Sums of squares for a spin-½ chain with XYY and XZ terms

Each site n ∈ ℤ has a spin ½, with Pauli matrices Xₙ, Yₙ, Zₙ, and

H = Σₙ [XₙYₙ₊₁Yₙ₊₂ − 0.75 XₙZₙ₊₁].

Bound the ground-state energy per site, e, by writing H as a constant plus squares.

Bounds are rounded outwards (lower ones down, upper ones up), but values after ≈ are rounded to the nearest. Gaps come from the printed numbers.

Term by term, e ≥ −1.75. Anticommuting terms do better, with a term shared among its translates where that helps: (0.5X₁Y₂Y₃ − 0.75X₁Z₂ + 0.5X₂Y₃Y₄)² = 1.0625, so e ≥ −√1.0625 ≥ −1.031.

A square A†A has a nonnegative mean, and a Pauli string's lies in [−1, 1]. Write ≃ for equality once summed over translates.
A = 12 − 7X₁Z₂ − 2X₂Z₃ + 5X₁Y₂Y₃ + 7X₂Y₃Y₄ has A†A = 271 − 168X₁Z₂ − 48X₂Z₃ + 120X₁Y₂Y₃ − 20X₁Z₂X₃ + 168X₂Y₃Y₄ ≃ 271 − 216X₁Z₂ + 288X₁Y₂Y₃ − 20X₁Z₂X₃.
The summand of H is then ≃ (1/288) A†A − 271/288 + (5/72) X₁Z₂X₃, so e ≥ −271/288 − 5/72 = −97/96 ≈ −1.0104.

A better choice:
B = 2X₃ − Z₃ + 6iY₄ − 5X₁Z₂ + 11iX₂Y₃ − X₃X₄ − 6X₁Y₂Y₃ has B†B = 224 − 4X₄ − 132X₁Z₂ − 22X₂X₃ − 44X₂Z₃ + 12X₃Z₄ + 110X₁Y₂Y₃ − 20X₁Z₂X₃ + 10X₁Z₂Z₃ + 132X₂Y₃Y₄ + 22X₂Z₃X₄ + 10X₁Z₂X₃X₄ ≃ 224 − 4X₁ − 22X₁X₂ − 164X₁Z₂ + 242X₁Y₂Y₃ + 2X₁Z₂X₃ + 10X₁Z₂Z₃ + 10X₁Z₂X₃X₄.
C = 1 + X₃ + 2iY₄ − 2X₁Z₂ + 4iX₂Y₃ − 2X₁Y₂Y₃ + X₂Z₃X₄ has C†C = 31 + 2X₃ − 20X₁Z₂ − 8X₂Z₃ + 8X₃X₄ + 12X₁Y₂Y₃ − 4X₁Z₂X₃ + 16X₂Y₃Y₄ + 2X₂Z₃X₄ − 4X₂Z₃Z₄ − 4X₁Z₂X₃X₄ ≃ 31 + 2X₁ + 8X₁X₂ − 28X₁Z₂ + 28X₁Y₂Y₃ − 2X₁Z₂X₃ − 4X₁Z₂Z₃ − 4X₁Z₂X₃X₄.
The summand of H is then ≃ (1/312) B†B + (5/624) C†C − 201/208 − (1/312) X₁ + (1/156) X₁X₂ + (1/104) X₁Z₂X₃, so e ≥ −201/208 − 1/312 − 1/156 − 1/104 = −205/208 ≈ −0.9856.

Matrix-product states of bond dimension χ give e ≤ −0.860 (χ = 2), −0.874 (χ = 4) and −0.875 (χ = 8 to 32). From its unrounded means, the best has ⟨B†B⟩ = 22.5 and ⟨C†C⟩ = 2.9. With their weights these contribute 0.072 + 0.023 = 0.095 to its excess of about 0.111 over −205/208, and the leftover strings the rest. The best product state found has −0.469, which puts the correlation energy at about 0.406. Gaps to −0.875 below are fractions of that.

A semidefinite program finds the best squares built from all strings, of limited length, in a window of sites, with leftover terms of H bounded by their size:

most factors | most sites spanned | window | strings | e ≥ | gap | time
1 | 1 | 4 | 13 | −1.75 | 216% | 0.01 s
1 | 1 | 12 | 37 | −1.75 | 216% | 0.02 s
2 | 2 | 4 | 40 | −0.992 | 29% | 0.02 s
2 | 2 | 10 | 112 | −0.982 | 26% | 0.3 s
2 | 3 | 6 | 100 | −0.933 | 14% | 0.2 s
3 | 3 | 4 | 112 | −0.944 | 17% | 0.1 s
3 | 3 | 6 | 208 | −0.891 | 3.9% | 3 s
2 | 3 | 10 | 184 | −0.930 | 14% | 2 s

So −0.891 ≤ e ≤ −0.875. The lower bound comes from the row (3, 3, 6), by a separate certificate that is not printed. The row (2, 3, 6) falls from −0.933 to −0.967 when the squares may not use XₙYₙ₊₁ anywhere, −0.966 without Yₙ, −0.963 without XₙYₙ₊₂, −0.952 without Xₙ, −0.947 without XₙZₙ₊₁, −0.945 without YₙYₙ₊₁, −0.942 without the identity and −0.936 without ZₙYₙ₊₁. Other strings, which it uses no more than these, were not tested.

uncertified mean | best row's optimum | trial state
XₙYₙ₊₁Yₙ₊₂ | −0.493 | −0.461
XₙZₙ₊₁ | 0.530 | 0.554
Xₙ | −0.409 | −0.465
XₙXₙ₊₁ | 0.112 | 0.097
XₙZₙ₊₁Xₙ₊₂ | −0.661 | −0.688
XₙZₙ₊₁Zₙ₊₂ | −0.058 | −0.116
XₙZₙ₊₁Xₙ₊₂Xₙ₊₃ | 0.364 | 0.357